Counting the levels of the Cornell potential for charmonium

In the continuum in three dimensions, H = −0.625∇² + V(r), in GeV and GeV⁻¹, for two quarks of mass 1.6, with V(r) = −0.4/r + 0.15r. For E = 2, 1.6 and 1.2, limit the number N(ℓ) of levels below E with angular momentum ℓ, and the total Σ(2ℓ + 1)N(ℓ).

Limits and their constants are rounded outwards to the digits shown (lower ones down, upper ones up), before being turned into whole counts. The tables' limits and the percentages come from the printed numbers.

In t = ln r, N(ℓ) counts the levels of −d²/dt² − q below −λ², where λ = ℓ + ½ and q = r²(E − V)/0.625. At E = 2, q = 0.08r(8 + 40r − 3r²), which peaks at r ≈ 9.0 and vanishes at 13.5. As q ≤ 90.01 ≤ 9.5², only ℓ ≤ 8 can count (Hardy). Each nodal interval needs its own share of ∫q₊^p dt, where q₊ = max(q, 0) (Bargmann for p = 1, otherwise Glaser–Martin–Grosse–Thirring):
∫q₊ dt ≈ 103.41, times 1/2, gives N ≤ 51.71/λ
∫q₊² dt ≈ 6239.8, times 3/16, gives N ≤ 1170/λ³
∫q₊⁴ dt ≈ 3.4821×10⁷, times 945/8192, gives N ≤ 4017000/λ⁷
∫√q₊ dt ≈ 17.323, times 2/π, gives N ≤ 11.03, as V is monotonic (Calogero–Cohn)
Solvable wells in t, with y ∝ r^b, give both limits. Morse's c + A(2y − y²) has ⌈(√A − √(λ² − c))/|b| − ½⌉ levels. A negative count means none. Interval arithmetic proves:
(a) Aimed at ℓ = 0, y = (r/9)² allows q ≥ 89(2y − y²), so N ≥ ⌈4.216 − λ/2⌉.
(b) Aimed at ℓ = 0, y = (r/9)^(3/2) allows q ≤ 0.01 + 92(2y − y²), so N ≤ ⌈5.895 − 2√(λ² − 0.01)/3⌉.
The table has the three integral limits that depend on λ, which are to be rounded down, and the lettered ones, which are to be rounded up. Then come the range that all the limits prove, Calogero and Cohn's included, and the true N from a validated node count.
ℓ | p=1 | p=2 | p=4 | (a) | (b) | proved | N
0 | 103.5 | 9360 | 515000000 | 3.96 | 5.57 | 4–6 | 5
1 | 34.5 | 347 | 236000 | 3.46 | 4.90 | 4–5 | 5
2 | 20.7 | 74.9 | 6590 | 2.96 | 4.23 | 3–5 | 4
3 | 14.8 | 27.3 | 625 | 2.46 | 3.57 | 3–4 | 3
4 | 11.5 | 12.9 | 108 | 1.96 | 2.90 | 2–3 | 3
5 | 9.41 | 7.04 | 26.4 | 1.46 | 2.23 | 2–3 | 2
6 | 7.96 | 4.27 | 8.20 | 0.96 | 1.57 | 1–2 | 2
7 | 6.90 | 2.78 | 3.01 | 0.46 | 0.90 | 1 | 1
8 | 6.09 | 1.91 | 1.26 | −0.04 | 0.23 | 0–1 | 1
The total, 168, is bracketed by 4 + 12 + 15 + 21 + 18 + 22 + 13 + 15 = 120 and 6 + 15 + 25 + 28 + 27 + 33 + 26 + 15 + 17 = 192. For ℓ ≤ 8, Bargmann alone allows 884, and all the integrals 451. Numerically, as λ rises from ½, N drops at λ ≈ 1.61, 3.39, 5.15, 6.90 and 8.63. These have Σλ ≈ 25.68 and Σλ³ ≈ 1151, which are 50% and 98% of their Lieb–Thirring limits, 51.71 and 1170.

At E = 1.6, q = 0.08r(8 + 32r − 3r²), which peaks at r ≈ 7.2 and vanishes at 10.9. As q ≤ 47.75 ≤ 7.5², only ℓ ≤ 6 can count. The integrals are about 55.451, 1769.0, 2775000 and 12.877, so N ≤ 27.73/λ, 331.7/λ³, 320200/λ⁷ and 8.20.
(a) Aimed at ℓ = 0, y = (r/7.2)² allows q ≥ 47(2y − y²), so N ≥ ⌈2.927 − λ/2⌉.
(b) Aimed at ℓ = 0, y = (r/7.2)^(3/2) allows q ≤ 0.01 + 49(2y − y²), so N ≤ ⌈25/6 − 2√(λ² − 0.01)/3⌉.
ℓ | p=1 | p=2 | p=4 | (a) | (b) | proved | N
0 | 55.5 | 2660 | 41000000 | 2.67 | 3.85 | 3–4 | 4
1 | 18.5 | 98.3 | 18800 | 2.17 | 3.17 | 3–4 | 3
2 | 11.1 | 21.3 | 525 | 1.67 | 2.51 | 2–3 | 3
3 | 7.93 | 7.74 | 49.8 | 1.17 | 1.84 | 2 | 2
4 | 6.17 | 3.65 | 8.57 | 0.67 | 1.17 | 1–2 | 1
5 | 5.05 | 1.994 | 2.11 | 0.17 | 0.51 | 1 | 1
6 | 4.27 | 1.21 | 0.66 | −0.33 | −0.16 | 0 | 0
The total, 62, is bracketed by 3 + 9 + 10 + 14 + 9 + 11 = 56 and 4 + 12 + 15 + 14 + 18 + 11 = 74.

At E = 1.2, q = 0.08r(8 + 24r − 3r²), which peaks at r ≈ 5.5 and vanishes at 8.32. As q ≤ 21.68 ≤ 5.5², only ℓ ≤ 4 can count. The integrals are about 25.704, 369.98, 119320 and 8.9845, so N ≤ 12.86/λ, 69.38/λ³, 13770/λ⁷ and 5.72.
(a) Aimed at ℓ = 3, y = (r/5.5)² allows q ≥ −0.34 + 22(2y − y²), so N ≥ ⌈1.845 − √(λ² + 0.34)/2⌉.
(b) Aimed at ℓ = 0, y = (r/5.7)² allows q ≥ 21(2y − y²), so N ≥ ⌈1.791 − λ/2⌉.
(c) Aimed at ℓ = 0, y = (r/5.5)^(3/2) allows q ≤ 0.01 + 22(2y − y²), so N ≤ ⌈2.627 − 2√(λ² − 0.01)/3⌉.
ℓ | p=1 | p=2 | p=4 | (a) | (b) | (c) | proved | N
0 | 25.8 | 556 | 1770000 | 1.46 | 1.54 | 2.31 | 2–3 | 2
1 | 8.58 | 20.6 | 806 | 1.04 | 1.04 | 1.63 | 2 | 2
2 | 5.15 | 4.45 | 22.6 | 0.56 | 0.54 | 0.97 | 1 | 1
3 | 3.68 | 1.62 | 2.15 | 0.07 | 0.04 | 0.30 | 1 | 1
4 | 2.86 | 0.77 | 0.37 | −0.43 | −0.46 | −0.37 | 0 | 0
The total, 20, is bracketed by 2 + 6 + 5 + 7 = 20 and 3 + 6 + 5 + 7 = 21.